H₄³⁺ as a centred triangle, lowest π state: a lower bound from the local energy, built term by term

An electron moves around these fixed nuclei, with positions (x, y, z) in bohr:
  1: charge 1 at (0, 0, 0)
  2: charge 1 at (4, 0, 0)
  3: charge 1 at (−2, 3.46, 0)
  4: charge 1 at (−2, −3.46, 0)
E is the lowest level that is odd in z. In atomic units, without the constant repulsion between the nuclei, H = −∇²/2 + V, where V is the sum over the nuclei of −(charge)/(distance from the nucleus). The lowest such state is χ = z times a positive function, as it has no nodes beyond those that its symmetry forces. Since ∇²χ = 0, ∇²(χf) = χΔf, where Δf = ∇²f + 2∇χ·∇f/χ.
A variational calculation with many Gaussians gives E ≈ −0.7435 (computed). The task is to prove a lower bound without a basis set.

Terms that are alike share a coefficient, and are written as sums:
  Σ is over all the nuclei
  Σ_A is over nucleus 1
  Σ_B is over nuclei 2, 3 and 4
  Σ_K is over the pairs (1, 2), (1, 3) and (1, 4), 4.0 apart
Inside a sum, a is the electron's distance from the first nucleus and b from the second. So |∇a| = 1 and Δa = 4/a, and c = ∇a·∇b is the cosine of the angle between the directions to the two nuclei. Also r² = x² + y² + z².

The local energy of φ = χ exp(−S) is
  W = Hφ/φ = V + ΔS/2 − |∇S|²/2.
For any state ψ of this symmetry, integration by parts gives ⟨ψ|H − W|ψ⟩ = ∫|∇ψ − ψ∇φ/φ|²/2 ≥ 0, so E ≥ inf W (Barta's inequality). Here S must be finite inside the region. It may have cusps, but no kink across a surface, which would add a delta function to W. W is concave in the coefficients of S, so optimizing them is a convex problem with one constraint for each configuration, and only a few constraints are active. Adding a multiple of f to S changes W at the rate Δf/2 − ∇S·∇f. It can raise the best bound by at most its coefficient times the sum of these rates, weighted by the active constraints' Lagrange multipliers. Limits are for ε → 0⁺. Where W diverges, the constraint is that its leading coefficient is not negative, and the rates are those of that coefficient. The rates use the printed coefficients. Multipliers and optimized values are only computed. The multipliers add up to 1, apart from those where W diverges, and negligible ones are left out. “Proved” means that W ≥ the bound was verified for all configurations by interval arithmetic on boxes, with 1/r as a coordinate far away, and with each pole bounded through its coefficient. Proved bounds are rounded down, and the gaps and their percentages come from the bounds and E as printed.

Start with S = α Σ_A(a) + β Σ_B(a), a product of orbitals on all the nuclei. W's poles at the nuclei must not be negative, so α ≥ 1/2 and β ≥ 1/2. But far away all the ∇a are parallel, so |∇S|² tends to at least 4, and the best bound is only −2. S needs each cusp only near its own nucleus.

Each new term comes from a scan of simple ones, with additive constants sized from the variational calculation. Every candidate in turn is added, with all the coefficients roughly optimized, and one is picked by how close its bound comes to the computed E, with a penalty for a long formula. The other candidates shown are sampled afterwards, favouring those that gain, but leaving out any that beat it or nearly tie. Pairs of the candidates shown are tried too, though some may be skipped. A pair is kept only if it looks clearly better than those tried that include the term picked and have no tiny coefficient. The search also tries dropping a term that it added earlier, or changing any additive constant in it. These tries are reported only when they are adopted.

Round 1. About 100 candidates are tried for a term γf, including these:
  f = ln(2 Σ_A(exp(−0.5a)) + Σ_B(exp(−0.5a))).
  f = Σ_A(ln(20 + a²)), Δf = Σ_A(10/(20 + a²) − 4a²/(20 + a²)²).
  f = Σ_B(ln(3 + a)), Δf = Σ_B(4/(a(3 + a)) − 1/(3 + a)²).
  f = Σ_K(ln(10 + ab)), Δf = Σ_K(4a/(b(10 + ab)) + 4b/(a(10 + ab)) + 2c/(10 + ab) − a²/(10 + ab)² − b²/(10 + ab)² − 2abc/(10 + ab)²).
  f = (x³ − 3xy²)/(10 + r²)², Δf = −44x³/(10 + r²)³ + 132xy²/(10 + r²)³ + 24r²x³/(10 + r²)⁴ − 72r²xy²/(10 + r²)⁴.
  f = Σ_B(1/(2 + a²)), Δf = Σ_B(8a²/(2 + a²)³ − 10/(2 + a²)²).
With all the coefficients optimized again:
  f | best γ | bound
  ln(2 Σ_A(exp(−0.5a)) + Σ_B(exp(−0.5a))) | −1.0 | −0.754
  Σ_A(ln(20 + a²)) | no gain (meaning under about 1% of what is left to gain)
  Σ_B(ln(3 + a)) | 4.0 | −0.827
  Σ_K(ln(10 + ab)) | 1.3 | −0.791
  (x³ − 3xy²)/(10 + r²)² | no gain
  Σ_B(1/(2 + a²)) | no gain
Keep ln(2 Σ_A(exp(−0.5a)) + Σ_B(exp(−0.5a))), so that S = α Σ_A(a) + β Σ_B(a) + γ ln(2 Σ_A(exp(−0.5a)) + Σ_B(exp(−0.5a))).
With γ = −1.01, β = 0.15 and α = 0.086, E ≥ −0.7539 is proved, which leaves a gap of 0.010 to the computed E.
At the optimum, the active constraints are:
  (1) (−0.32, 0.02, 2.44), 2.5 from nucleus 1: multiplier 0.9
  (2) (−2.7, 4.7, 0), 1.4 from nucleus 3: multiplier 0.1
  (3) (ε, 0, 0), on nucleus 1: εW → 2α − 0.831γ − 1 (to three digits), multiplier 0.0029

Round 2. About 80 candidates are tried for a term δf, including these:
  f = Σ_A(√(20 + a²)), Δf = Σ_A(5/√(20 + a²) − a²/((20 + a²)√(20 + a²))).
  f = Σ_A(a²/(10 + a)), Δf = Σ_A(10/(10 + a) − 8a/(10 + a)² + 2a²/(10 + a)³).
  f = Σ_A(1/(10 + a²)), Δf = Σ_A(8a²/(10 + a²)³ − 10/(10 + a²)²).
  f = Σ_K(ln(10 + ab)).
  f = Σ_B(√(20 + a²)), Δf = Σ_B(5/√(20 + a²) − a²/((20 + a²)√(20 + a²))).
  f = ln(0.7 Σ_A(exp(−0.5a)) + Σ_B(exp(−0.5a))).
  f = Σ_B(a²/(10 + a)), Δf = Σ_B(10/(10 + a) − 8a/(10 + a)² + 2a²/(10 + a)³).
With all the coefficients optimized again:
  f | rates at (1), (2), (3) | weighted sum | best δ | bound
  Σ_A(√(20 + a²)) | 0.11, −0.47, 0 | 0.052 | 0.077 | −0.7519
  Σ_A(a²/(10 + a)) | 0.076, −0.34, 0 | 0.034 | 0.11 | −0.7521
  Σ_A(1/(10 + a²)) | 0.00069, 0.0058, 0 | 0.0012 | 2.7 | −0.7520
  Σ_K(ln(10 + ab)) | −0.000058, −0.30, 2.4 | −0.023 | −0.028 | −0.7534
  Σ_B(√(20 + a²)) | 0.19, −0.94, 0 | 0.077 | 0.090 | −0.7483
  ln(0.7 Σ_A(exp(−0.5a)) + Σ_B(exp(−0.5a))) | 0.034, −0.12, −0.63 | 0.017 | 0.19 | −0.7518
  Σ_B(a²/(10 + a)) | 0.15, −0.74, 0 | 0.061 | 0.097 | −0.7494
Keep Σ_B(√(20 + a²)), so that S = α Σ_A(a) + β Σ_B(a) + γ ln(2 Σ_A(exp(−0.5a)) + Σ_B(exp(−0.5a))) + δ Σ_B(√(20 + a²)).
With δ = 0.09, γ = −1.105, β = 0.0916 and α = 0.041, E ≥ −0.7484 is proved, which leaves a gap of 0.0049.
At the optimum, the active constraints are:
  (1) (−0.9, 1.4, 1.3), 2.1 from nucleus 1: multiplier 0.33
  (2) (−0.1, 0, 3.9), 3.9 from nucleus 1: multiplier 0.33
  (3) (−1.7, 0, 2.6), 3.1 from nucleus 1: multiplier 0.3
  (4) (−2.5, 4.3, 0), 0.98 from nucleus 3: multiplier 0.04
  (5) (ε, 0, 0), on nucleus 1: εW → 2α − 0.831γ − 1 (to three digits), multiplier 0.025

Round 3. About 70 candidates are tried for a term ηf, including these:
  f = ln(0.5 Σ_A(exp(−0.5a)) + Σ_B(exp(−0.5a))).
  f = Σ_K(1/(2 + ab)), Δf = Σ_K(−4a/(b(2 + ab)²) − 4b/(a(2 + ab)²) − 2c/(2 + ab)² + 2a²/(2 + ab)³ + 2b²/(2 + ab)³ + 4abc/(2 + ab)³).
  f = ln(Σ(exp(−a))), for which, with m for the sum, ∇m = Σ((−exp(−a))∇a), Δm = Σ((1 − 4/a) exp(−a)) and Δf = Δm/m − |∇m|²/m².
  f = ln(Σ(exp(−0.6a))), for which, with m for the sum, ∇m = Σ((−0.6 exp(−0.6a))∇a), Δm = Σ((0.36 − 2.4/a) exp(−0.6a)) and Δf = Δm/m − |∇m|²/m².
  f = ln(0.7 Σ_A(exp(−0.5a)) + Σ_B(exp(−0.5a))).
  f = ln(0.7 Σ_A(exp(−0.6a)) + Σ_B(exp(−0.6a))).
  f = 1/Σ(a), for which, with m for the sum, ∇m = Σ((1)∇a), Δm = Σ(4/a) and Δf = 2|∇m|²/m³ − Δm/m².
With all the coefficients optimized again:
  f | rates at (1), (2), (3), (4), (5) | weighted sum | best η | bound
  ln(0.5 Σ_A(exp(−0.5a)) + Σ_B(exp(−0.5a))) | −0.15, 0.19, 0.081, −0.42, −0.55 | 0.0070 | 0.041 | −0.7482
  Σ_K(1/(2 + ab)) | −0.014, 0.029, 0.031, 0.0040, −6.0 | −0.14 | −0.0042 | −0.7481
  ln(Σ(exp(−a))) | −0.19, 0.42, 0.23, −1.0, −1.9 | 0.057 | 0.057 | −0.7463
  ln(Σ(exp(−0.6a))) | −0.164, 0.231, 0.107, −0.513, −0.943 | 0.010 | 0.14 | −0.7477
  ln(0.7 Σ_A(exp(−0.5a)) + Σ_B(exp(−0.5a))) | −0.145, 0.187, 0.0808, −0.403, −0.633 | 0.0062 | 0.061 | −0.7482
  ln(0.7 Σ_A(exp(−0.6a)) + Σ_B(exp(−0.6a))) | −0.166, 0.234, 0.109, −0.535, −0.864 | 0.012 | 0.064 | −0.7480
  1/Σ(a) | −0.0042, 0.0037, 0.0022, 0.0033, −0.014 | 0.00028 | 0.71 | −0.7482
Keep ln(Σ(exp(−a))), so that S = α Σ_A(a) + β Σ_B(a) + γ ln(2 Σ_A(exp(−0.5a)) + Σ_B(exp(−0.5a))) + δ Σ_B(√(20 + a²)) + η ln(Σ(exp(−a))).
With η = 0.06, δ = 0.097, γ = −1.283, β = 0.0822 and α = 0.024, E ≥ −0.7465 is proved, which leaves a gap of 0.0030.
At the optimum, the active constraints are:
  (1) (−0.03, 0, 3.17), 3.2 from nucleus 1: multiplier 0.79
  (2) (−1.2, 2.1, 0.9), 1.8 from nucleus 3: multiplier 0.19
  (3) (−2.4, 4.1, 0), 0.75 from nucleus 3: multiplier 0.02
  (4) (ε, 0, 0), on nucleus 1: εW → 2α − 0.831γ − 1.9η − 1 (to three digits), multiplier 0.041

Round 4. About 60 candidates are tried for a term ζf, including these:
  f = ln(Σ(1/(1 + a)⁴)), for which, with m for the sum, ∇m = Σ((−4/(1 + a)⁵)∇a), Δm = Σ(20/(1 + a)⁶ − 16/(a(1 + a)⁵)) and Δf = Δm/m − |∇m|²/m².
  f = Σ_A(1/(2 + a²)), Δf = Σ_A(8a²/(2 + a²)³ − 10/(2 + a²)²).
  f = z²/(20 + r²)², Δf = 6/(20 + r²)² − 36z²/(20 + r²)³ + 24r²z²/(20 + r²)⁴.
  f = Σ_A(√(2 + a²)), Δf = Σ_A(5/√(2 + a²) − a²/((2 + a²)√(2 + a²))).
  f = Σ_A(√(10 + a²)), Δf = Σ_A(5/√(10 + a²) − a²/((10 + a²)√(10 + a²))).
  f = 1/Σ(a).
With all the coefficients optimized again:
  f | rates at (1), (2), (3), (4) | weighted sum | best ζ | bound
  ln(Σ(1/(1 + a)⁴)) | 0.31, −0.55, −3.1, −8.0 | −0.25 | −0.0017 | −0.74604
  Σ_A(1/(2 + a²)) | 0.024, 0.0040, 0.013, 0 | 0.020 | 0.017 | −0.74596
  z²/(20 + r²)² | −0.0037, 0.0029, 0.0017, 0 | −0.0023 | −0.57 | −0.74538
  Σ_A(√(2 + a²)) | −0.14, 0.34, −0.54, 0 | −0.057 | −0.0048 | −0.74614
  Σ_A(√(10 + a²)) | −0.073, 0.29, −0.45, 0 | −0.012 | no gain
  1/Σ(a) | 0.0028, −0.0056, 0.0020, −0.014 | 0.00061 | 0.95 | −0.74585
Keep z²/(20 + r²)², so that S = α Σ_A(a) + β Σ_B(a) + γ ln(2 Σ_A(exp(−0.5a)) + Σ_B(exp(−0.5a))) + δ Σ_B(√(20 + a²)) + η ln(Σ(exp(−a))) + ζz²/(20 + r²)².
With ζ = −0.6, η = 0.065, δ = 0.084, γ = −1.291, β = 0.0919 and α = 0.0253, E ≥ −0.74541 is proved, which leaves a gap of 0.0019.
At the optimum, the active constraints are:
  (1) (−1.4, 0, 1.2), 1.8 from nucleus 1: multiplier 0.32
  (2) (0, 0, 4.2), 4.2 from nucleus 1: multiplier 0.32
  (3) (−1.29, 2.19, 1.94), 2.4 from nucleus 3: multiplier 0.31
  (4) (−2.9, 5, 0), 1.8 from nucleus 3: multiplier 0.05
  (5) (ε, 0, 0), on nucleus 1: εW → 2α − 0.831γ − 1.9η − 1 (to three digits), multiplier 0.01

Round 5. About 50 candidates are tried for a term κf, including these:
  f = (x³ − 3xy²)/(10 + r²)².
  f = Σ_K(b/(1 + a)), Δf = Σ_K(4/(b(1 + a)) − 4b/(a(1 + a)²) − 2c/(1 + a)² + 2b/(1 + a)³).
  f = (x³ − 3xy²)/(2 + r²)², Δf = −44x³/(2 + r²)³ + 132xy²/(2 + r²)³ + 24r²x³/(2 + r²)⁴ − 72r²xy²/(2 + r²)⁴.
One more from the sample is left out, because its weighted sum of rates is unreliable.
With all the coefficients optimized again:
  f | rates at (1), (2), (3), (4), (5) | weighted sum | best κ | bound
  (x³ − 3xy²)/(10 + r²)² | 0.030, 0, −0.032, −0.029, 0 | −0.0018 | no gain
  Σ_K(b/(1 + a)) | −0.040, 0.14, 0.20, 0.084, −24 | −0.14 | no gain
  (x³ − 3xy²)/(2 + r²)² | 0.26, 0, −0.080, −0.025, 0 | 0.057 | 0.0038 | −0.74523
Keep (x³ − 3xy²)/(2 + r²)², so that S = α Σ_A(a) + β Σ_B(a) + γ ln(2 Σ_A(exp(−0.5a)) + Σ_B(exp(−0.5a))) + δ Σ_B(√(20 + a²)) + η ln(Σ(exp(−a))) + ζz²/(20 + r²)² + κ(x³ − 3xy²)/(2 + r²)².
With κ = 0.004, ζ = −0.9, η = 0.06, δ = 0.08, γ = −1.28, β = 0.095 and α = 0.026, E ≥ −0.7453 is proved, which leaves a gap of 0.0018.
At the optimum, the active constraints are:
  (1) (−1.3, 0, 1.5), 2.0 from nucleus 1: multiplier 0.3
  (2) (−1.24, 2.1, 1.86), 2.4 from nucleus 3: multiplier 0.28
  (3) (0, 0, 4.5), 4.5 from nucleus 1: multiplier 0.19
  (4) (−1.4, 2.3, 3.6), 3.8 from nucleus 3: multiplier 0.09
  (5) (−0.5, 0.9, 1.2), 1.6 from nucleus 1: multiplier 0.08
  (6) (−3, 5.2, 0), 2.0 from nucleus 3: multiplier 0.06

Round 6. About 50 candidates are tried for a term νf, including these:
  f = (x³ − 3xy²)/(20 + r²)², Δf = −44x³/(20 + r²)³ + 132xy²/(20 + r²)³ + 24r²x³/(20 + r²)⁴ − 72r²xy²/(20 + r²)⁴.
  f = Σ_K(1/(a² + b²)), Δf = Σ_K(−20/(a² + b²)² + 8a²/(a² + b²)³ + 8b²/(a² + b²)³ + 16abc/(a² + b²)³).
  f = Σ_K(a/(1 + b)), Δf = Σ_K(4/(a(1 + b)) − 4a/(b(1 + b)²) − 2c/(1 + b)² + 2a/(1 + b)³).
  f = Σ_K(1/(10 + ab)), Δf = Σ_K(−4a/(b(10 + ab)²) − 4b/(a(10 + ab)²) − 2c/(10 + ab)² + 2a²/(10 + ab)³ + 2b²/(10 + ab)³ + 4abc/(10 + ab)³).
  f = ln(Σ(1/(20 + a²))), for which, with m for the sum, ∇m = Σ((−2a/(20 + a²)²)∇a), Δm = Σ(8a²/(20 + a²)³ − 10/(20 + a²)²) and Δf = Δm/m − |∇m|²/m².
  f = Σ_B(ln(10 + a²)), Δf = Σ_B(10/(10 + a²) − 4a²/(10 + a²)²).
  f = 1/Σ(1/(1 + a)), for which, with m for the sum, ∇m = Σ((−1/(1 + a)²)∇a), Δm = Σ(2/(1 + a)³ − 4/(a(1 + a)²)) and Δf = 2|∇m|²/m³ − Δm/m².
With all the coefficients optimized again:
  f | rates at (1), (2), (3), (4), (5), (6) | weighted sum | best ν | bound
  (x³ − 3xy²)/(20 + r²)² | 0.0057, −0.013, 0, −0.0051, −0.0036, −0.023 | −0.0041 | −0.086 | −0.74495
  Σ_K(1/(a² + b²)) | −0.00641, 0.000344, 0.0123, 0.0132, −0.0343, 0.0123 | −0.00031 | no gain
  Σ_K(a/(1 + b)) | 0.15, −0.069, −0.11, −0.11, 0.34, −0.16 | 0.012 | 0.0043 | −0.74517
  Σ_K(1/(10 + ab)) | −0.0070, 0.0017, 0.013, 0.013, −0.023, 0.014 | 0.0010 | no gain
  ln(Σ(1/(20 + a²))) | −0.053, −0.031, 0.093, 0.071, −0.082, 0.060 | −0.0035 | −0.033 | −0.74518
  Σ_B(ln(10 + a²)) | 0.169, 0.121, −0.304, −0.242, 0.259, −0.291 | 0.0083 | 0.022 | −0.74516
  1/Σ(1/(1 + a)) | 0.042, 0.029, −0.11, −0.089, 0.10, −0.092 | −0.0057 | no gain
Keep (x³ − 3xy²)/(20 + r²)², so that S = α Σ_A(a) + β Σ_B(a) + γ ln(2 Σ_A(exp(−0.5a)) + Σ_B(exp(−0.5a))) + δ Σ_B(√(20 + a²)) + η ln(Σ(exp(−a))) + ζz²/(20 + r²)² + κ(x³ − 3xy²)/(2 + r²)² + ν(x³ − 3xy²)/(20 + r²)².
With ν = −0.09, κ = 0.0066, ζ = −0.7, η = 0.063, δ = 0.082, γ = −1.278, β = 0.0934 and α = 0.029, E ≥ −0.74502 is proved, which leaves a gap of 0.0015.

In all, S = 0.029 Σ_A(a) + 0.0934 Σ_B(a) − 1.278 ln(2 Σ_A(exp(−0.5a)) + Σ_B(exp(−0.5a))) + 0.082 Σ_B(√(20 + a²)) + 0.063 ln(Σ(exp(−a))) − 0.7z²/(20 + r²)² + 0.0066(x³ − 3xy²)/(2 + r²)² − 0.09(x³ − 3xy²)/(20 + r²)²
gives E ≥ −0.74502. The gap is 0.20% of the binding energy, −E.